Bounds on the spin states of two spin-3/2 ions joined by a ligand at 80°

The cluster has eight orbitals and 10 electrons, with model parameters in eV:
- ions A and B: orbitals d₁, d₂ and d₃ at ε = −16; U = 8, J = 1
- ligand L: orbitals x and y at ε = −6; U = 3, J = 0.6
Each atom has Σ εᵢnᵢ + U Σ nᵢ↑nᵢ↓, plus Kanamori's (U − 5J/2)nᵢnⱼ − 2J Sᵢ·Sⱼ + J(c†ᵢ↑c†ᵢ↓cⱼ↓cⱼ↑ + h.c.) for each pair of its orbitals. The hopping −t Σσ (c†ᵢσ cⱼσ + h.c.) has t = 0.96 for A(d₁)–L(x); t = −0.96 for B(d₁)–L(x); t = 1.15 for A(d₁)–L(y) and B(d₁)–L(y); t = 0.1 for A(d₁)–B(d₁).

E(S) is this finite model's lowest energy with total spin S, measured from −78 eV, the rounded minimum without hopping. Which spin is lowest, and how much of the Hilbert space does a proof need?

Bounds are rounded outwards (lower ones down, upper ones up, after a tiny safety margin that can shift even round values). Differences and percentages come from the printed numbers.

Write n(s) for an atom with n electrons and spin s. The atomic multiplets used below are
- A and B: 2(1) at −27; 2(0) at −25; 3(3/2) at −33; 3(1/2) at −30; 4(1) at −29; 4(0) at −27
- L: 2(1) at −10.8; 2(0) at −9.6 and −8.4; 3(1/2) at −12; 4(0) at −12

Sort the states of spin S into classes by the multiplet on each atom, merging classes that differ by a symmetry of the bond pattern. If a state's parts have lengths xₖ, then ⟨H⟩ ≥ Σ fₖxₖ² − 2Σ τₖₗxₖxₗ, where fₖ is class k's atomic energy and τₖₗ, for l < k, is the norm of the hopping between two classes. So this comparison matrix's lowest eigenvalue bounds E(S) from below. H also conserves the parity of the electron count in each of {A(d₁), L(x), L(y), B(d₁)}, A(d₂), A(d₃), B(d₂) and B(d₃), so each parity sector can have its own matrix, and E(S) is at least the least of their bounds. Numerically a lowest state lies in (even, odd, odd, odd, odd) for S = 0 and 3. There the matrix has 13 classes for S = 0 and three classes for S = 3. Hopping within a class lowers f by the amount shown.

class | A L B | f | τ to earlier rows, S = 0 | τ to earlier rows, S = 3 | x² at the bound, S = 3 | true weight
1 | 3(3/2) 4(0) 3(3/2) | 0 | – | – | 0.810 | 0.815
2 | 4(1) 3(1/2) 3(3/2) | 4 | 2.12 to 1, 0.0333 within | 2.12 to 1, 0.100 within | 0.182 | 0.177
3 | 3(1/2) 4(0) 3(1/2) | 6 | – | no such state | – | –
4 | 4(1) 3(1/2) 3(1/2) | 7 | 0.0943 to 2, 2.12 to 3, 0.0333 within | no such state | – | –
5 | 4(0) 3(1/2) 3(1/2) | 9 | 2.12 to 3, 0.100 to 4, 0.100 within | no such state | – | –
6 | 4(1) 2(1) 4(1) | 9.2 | 1.22 to 2, 1.73 to 4 | 2.12 to 2 | 0.008 | 0.008
7 | 4(1) 4(0) 2(1) | 10 | 0.163 to 1, 1.73 to 2, 0.115 to 3, 1.22 to 4 | no such state | – | –
8 | 4(1) 2(0) 4(1) | 10.4 | 1.73 to 2, 1.22 to 4 | no such state | – | –
9 | 4(1) 2(1) 4(0) | 11.2 | 1.50 to 4, 1.50 to 5 | no such state | – | –
10 | 4(1) 2(0) 4(1) | 11.6 | 1.73 to 2, 1.22 to 4 | no such state | – | –
11 | 4(0) 4(0) 2(0) | 14 | 0.200 to 3, 2.12 to 5 | no such state | – | –
12 | 4(0) 2(0) 4(0) | 14.4 | 2.12 to 5 | no such state | – | –
13 | 4(0) 2(0) 4(0) | 15.6 | 2.12 to 5 | no such state | – | –

With their entries unrounded, the matrices' lowest eigenvalues are at least −1.1315 and −1.0052. Next, keep all states below a cut in f. Alone they give an upper bound. Keeping their coupling to the rest, whose own block is replaced by floors from its comparison matrix, gives a lower bound. For S = 3 the cuts keep 1, 13, 22 and 28 of 28 states. The last row is a verified diagonalization, and the others took 17 s in all.

method | E(0) | E(1) | E(2) | E(3)
classes by charge alone | ≥ −2.0566 | ≥ −2.0664 | ≥ −1.6554 | ≥ −1.0334
classes by multiplet | ≥ −1.2075 | ≥ −1.8564 | ≥ −1.6984 | ≥ −1.0334
classes by multiplet and parity | ≥ −1.1315 | ≥ −1.4012 | ≥ −1.3857 | ≥ −1.0052
cut at 1 eV | [−1.132, 0.001] | [−1.402, 0.001] | [−1.386, 0.001] | [−1.006, 0.001]
cut at 6 eV | [−1.132, −0.912] | [−1.228, −0.913] | [−1.056, −0.914] | [−0.9879, −0.9165]
cut at 10 eV | [−0.9813, −0.9366] | [−0.9824, −0.9455] | [−0.9846, −0.9628] | [−0.9879, −0.9878]
cut at 16 eV | [−0.9813, −0.9812] | [−0.9824, −0.9823] | [−0.9846, −0.9845] | [−0.9879, −0.9878]
all states | [−0.98126, −0.98125] | [−0.98237, −0.98236] | [−0.98457, −0.98456] | [−0.98785, −0.98784]

For S = 3 the multiplet bound in the sector shown misses the last row's upper end by 0.01736 eV, or 1.8% of |E(3)|, which measures the gain from hopping. Making the true state's couplings between classes all negative changes nothing, so the slack comes from its parts not attaining the norms and floors. Finer classes needn't help: for S = 2, splitting the charge classes by multiplet lowers the bound. The ground state is a septet, and the quintet is 3.27 to 3.29 meV higher. Given its upper bound, the rows down to the cut at 10 eV already exclude the other spins shown. Comparing the bounds by multiplet and parity with each other would wrongly favour S = 1. Successive intervals from S = 0 are in the ratio 1 : 1.98 : 2.95, where a Heisenberg coupling gives 1 : 2 : 3 and pure double exchange gives equal ones.

With every hopping scaled, the bound by multiplet and parity and a numerical eigenvector give these brackets.

factor | E(0) | E(1) | E(2) | E(3) | width/|E(3)|
0.25 | [−0.0708, −0.0694] | [−0.0719, −0.0694] | [−0.0720, −0.0694] | [−0.06988, −0.06950] | 0.55%
0.5 | [−0.284, −0.269] | [−0.302, −0.269] | [−0.304, −0.270] | [−0.2734, −0.2705] | 1.1%
1.5 | [−2.508, −1.969] | [−3.528, −1.972] | [−3.275, −1.977] | [−2.029, −1.985] | 2.2%
2 | [−4.337, −3.122] | [−7.370, −3.126] | [−5.586, −3.135] | [−3.221, −3.147] | 2.4%